TM gap above band 4 of a rectangular photonic crystal of round rods, with plane group p2gg

Light in the plane of an infinite crystal obeys −∇²E = (2πν)² εE, for the field perpendicular to the plane, where ν is 1 over the vacuum wavelength. The cell is spanned by perpendicular vectors of lengths 1 and 1.25. With centres in fractional coordinates, ε = 16 in discs of radius 0.1 centred at (0.2, 0.3), (0.3, 0.8), (0.7, 0.2) and (0.8, 0.7); and ε = 2 elsewhere. Bound max ν₄(k) and min ν₅(k) over the Brillouin zone.

Bounds, including that on |k|, are rounded outwards (lower ones down, upper ones up). So are the percentages that bound gap/midgap, which come from the printed bounds on ν.

Wave vectors are listed in the reciprocal basis, so exp(2πi G·r) is periodic for integers G = (h, j), and |G|² = h² + 0.64j². The discs fill f = 4×π×0.1²/1.25 ≈ 0.1005 of the cell. So ε has mean 3.407 and Fourier coefficients 14 × f F S, where F = 2J₁(x)/x at x = 2π|G| × radius, and S is the mean of exp(−2πi G·r) over the centres. These are the first few, with each entry calculated from unrounded values:

G | G² | x | F | S | coefficient
(0, 1) | 0.64 | 0.50 | 0.969 | 0 | 0
(1, 0) | 1 | 0.63 | 0.951 | 0 | 0
(1, 1) | 1.64 | 0.80 | 0.921 | −0.095 | −0.124
(0, 2) | 2.56 | 1.01 | 0.879 | −0.809 | −1.001
(1, 2) | 3.56 | 1.19 | 0.834 | 0.559 | 0.656
(2, 0) | 4 | 1.26 | 0.815 | −0.809 | −0.928
(2, 1) | 4.64 | 1.35 | 0.788 | −0.559 | −0.620

Write [g] for a function's matrix in the kept plane waves. Ritz's method, with [ε], gives upper bounds. By Cauchy–Schwarz, multiplication by a positive g is at least the operator that is [1/g]⁻¹ on those waves and 0 on the rest. Apply that to g = c − ε, with a constant c > 16. The omitted waves then decouple and see ε = c. So replacing [ε] by c − [1/g]⁻¹ gives lower bounds, so long as each omitted wave has |k + G|² ≥ cν².

Symmetry and time reversal leave 1/4 of the zone, a quadrilateral with corners Γ = (0, 0), Y = (0, 1/2), X = (1/2, 0) and S = (1/2, 1/2). There |k| ≤ 0.641, so c = (least omitted |G| − 0.641)²/0.71², rounded down, serves up to ν = 0.71. Where a coarse search puts the edges:

waves | next G² | c | ν₄ at (0, 1/4) | ν₅ at Γ | time
15 | 4 | 3.66 | ≤ 0.469, no lower bound | ≤ 0.584, no lower bound | 4 ms
47 | 11.56 | 15.1 | ≤ 0.445, no lower bound | ≤ 0.576, no lower bound | 6 ms
133 | 35.24 | 55.6 | [0.4327, 0.4383] | [0.5656, 0.5696] | 49 ms
353 | 89.96 | 155 | [0.4369, 0.4381] | [0.56819, 0.56899] | 0.5 s

With 353 waves, the symmetry points and corners have:

k | vacuum ν² | ν₄ | ν₅
Γ | 0, 16/25 (×2), 1 (×2) | [0.428, 0.430] | [0.568, 0.569]
Y | 4/25 (×2), 29/25 (×4) | [0.433, 0.435] | [0.659, 0.661]
X | 1/4 (×2), 0.89 (×4) | [0.399, 0.401] | [0.621, 0.623]
S | 0.41 (×4), 1.69 (×4) | [0.329, 0.330] | [0.665, 0.667]

The quadratic form is convex in k. So on a triangle, the top Ritz value in the centre's four lowest states is greatest at a corner, and bounds ν₄ from above. Five triangles give ν₄ ≤ 0.4631:

corners | its ν there
Γ, Y, (1/4, 1/4) | 0.4477, 0.4519, 0.4361
Γ, X, (1/4, 1/4) | 0.4631, 0.4269, 0.4324
(1/4, 1/4), Y, (1/4, 1/2) | 0.4266, 0.4575, 0.4088
(1/4, 1/4), (1/4, 1/2), S | 0.4362, 0.4066, 0.3415
(1/4, 1/4), X, S | 0.4314, 0.4341, 0.3517

For ν₅, take the lower-bound form, replace it by its tangent in k at the centre, and add a large penalty, of rank four, on its own four lowest states there. The least eigenvalue is then at most ν₅², and concave in k, so it's least at a corner. Five triangles give ν₅ ≥ 0.5365:

corners | its ν there
Γ, (0, 1/4), (1/4, 1/4) | 0.5483, 0.5926, 0.5890
Γ, X, (1/4, 1/4) | 0.5365, 0.5850, 0.5897
(0, 1/4), Y, (1/4, 1/4) | 0.5935, 0.6499, 0.5926
(1/4, 1/4), Y, S | 0.5965, 0.6338, 0.6362
(1/4, 1/4), X, S | 0.5937, 0.5851, 0.6439

Now bisect the worst cell repeatedly, each half keeping its parent's bound if that is better.

triangles | max ν₄ ≤ | min ν₅ ≥ | gap/midgap ≥ | time
2 + 2 | 0.4891 | 0.4999 | 2.1% | 0.2 s
5 + 5 | 0.4631 | 0.5365 | 14.6% | 0.7 s
20 + 20 | 0.4406 | 0.5676 | 25.1% | 3.0 s
80 + 80 | 0.4386 | 0.5681 | 25.7% | 11 s

So 0.4386 < ν < 0.5681 has no TM mode. Conversely ν₄ ≥ 0.4374 at (0, 5/16) and ν₅ ≤ 0.56899 at Γ, which encloses both edges and limits the ratio to 26.2%. Before rounding, the cutoff's uncertainty in those two levels makes up nearly all of the enclosures' combined width. Those two Ritz states hold 85% and 24% of their electric energy where ε = 16.

TE modes fill this gap: band 3 runs from below 0.421 at S to above 0.65 at Y.

With 147 waves and other sizes:

radius | max ν₄ | min ν₅
0.085 | [0.466, 0.479] | [0.583, 0.589]
0.095 | [0.441, 0.452] | [0.570, 0.577]
0.105 | [0.418, 0.429] | [0.556, 0.562]
0.115 | [0.400, 0.409] | [0.539, 0.546]

Raising ε anywhere lowers every frequency, so 0.479 < ν < 0.539 stays free of TM modes even if each radius errs independently by up to 0.015.